Two equal rooms joined by two doors

The hard box 0 < x < 6, 0 < y < 6 has a thin hard wall at x = 3, open for 0 < y < 1 and 3 < y < 6. Bound the lowest levels of the continuum −∇².

Bounds, including those on the lowest level's shift, are rounded outwards (lower ones down, upper ones up). Gaps and the shift come from the printed numbers.

Without the wall, the first levels are π²/18 = 0.5483 and 5π²/36 = 1.3708. With the doors shut, the first is 5π²/36 = 1.3708. At energy E, the mode sin qy with q = mπ/6 has κ = √(q² − E), and with unit value at the wall and zero at both ends, its slope drops there by D = 2κ coth 3κ.

Weinstein's method lowers the levels by relaxing ψ = 0 on the wall to the single condition ∫gψ dy = 0. Take g = 1 on (1, 1.25), 3 on (1.25, 2.75) and 12 on (2.75, 3), so that G = ∫g sin qy dy = [cos(q) + 2 cos(5q/4) + 9 cos(11q/4) − 12 cos(3q)]/q. At E = 0.916:

m | κ | D | G | G²/D ≤
1 | 0.80115i | −1.7614 | 6.9280 | −27.24
2 | 0.4250 | 0.9940 | 4.129 | 17.16
3 | 1.2456 | 2.494 | −2.680 | 2.88
4 | 1.863 | 3.726 | −3.074 | 2.54
5 | 2.437 | 4.874 | 1.005 | 0.21
6 | 2.9923 | 5.985 | 1.026 | 0.18
7 | 3.538 | 7.076 | −2.256 | 0.72
8 | 4.078 | 8.156 | −1.671 | 0.35
9 | 4.614 | 9.228 | 2.157 | 0.51
10 | 5.148 | 10.30 | 2.311 | 0.52

The later terms add at most 2.14, for a total of at most −0.03. A negative total means that the constraint removes the one level below E, so λ₁ ≥ 0.916. From above, let ψ solve −∇²ψ = Eψ in each room. Across the doors it is piecewise linear, with 0 at the ends and 0 at 0.5, 5 at 3.5 and 6 at 4.5. Its transform is F = [−10 sin(3q) + 9 sin(7q/2) + 5 sin(9q/2)]/q². At E = 0.953:

m | κ | D | F | F²D ≤
1 | 0.82392i | −2.081 | 8.130 | −137.5
2 | 0.3790 | 0.9319 | −8.663 | 70.0
3 | 1.2306 | 2.464 | 2.907 | 20.9
4 | 1.853 | 3.706 | 1.777 | 11.8
5 | 2.429 | 4.858 | −1.635 | 13.0
6 | 2.986 | 5.972 | −0.405 | 1.0
7 | 3.533 | 7.066 | 0.655 | 3.1
8 | 4.0734 | 8.147 | 0.444 | 1.7
9 | 4.610 | 9.220 | −0.578 | 3.1
10 | 5.144 | 10.29 | −0.347 | 1.3

The later terms add at most 11.5, for a total of at most −0.1. This has the sign of ∫|∇ψ|² − Eψ², so λ₁ ≤ 0.953. With several functions of each kind the sums become matrices, whose negative eigenvalues count the levels. The first row below starts afresh, with a constant g on each piece of wall and a single hat function in each door, and later rows subdivide these, most finely near the wall's tips. Levels that the first row already fixes to within 0.05% are left out.

functions g, ψ | λ₁ | λ₃ | λ₅ | λ₁'s gap/shift | time
1, 2 | 0.85 to 1.02 | 1.791 to 1.848 | 2.74 to 3.13 | 39% | 0.1 s
6, 5 | 0.920 to 0.944 | 1.824 to 1.843 | 3.065 to 3.121 | 5.4% | 0.1 s
10, 12 | 0.9267 to 0.9321 | 1.826 to 1.830 | 3.068 to 3.076 | 1.2% | 0.1 s
20, 27 | 0.92874 to 0.92922 | 1.826 to 1.828 | 3.069 to 3.071 | 0.11% | 0.2 s

The shift of λ₁ from the shut room is 0.4415 to 0.4421, and the table divides by the first. This shift is also the splitting from the lowest odd state, since that ignores the doors.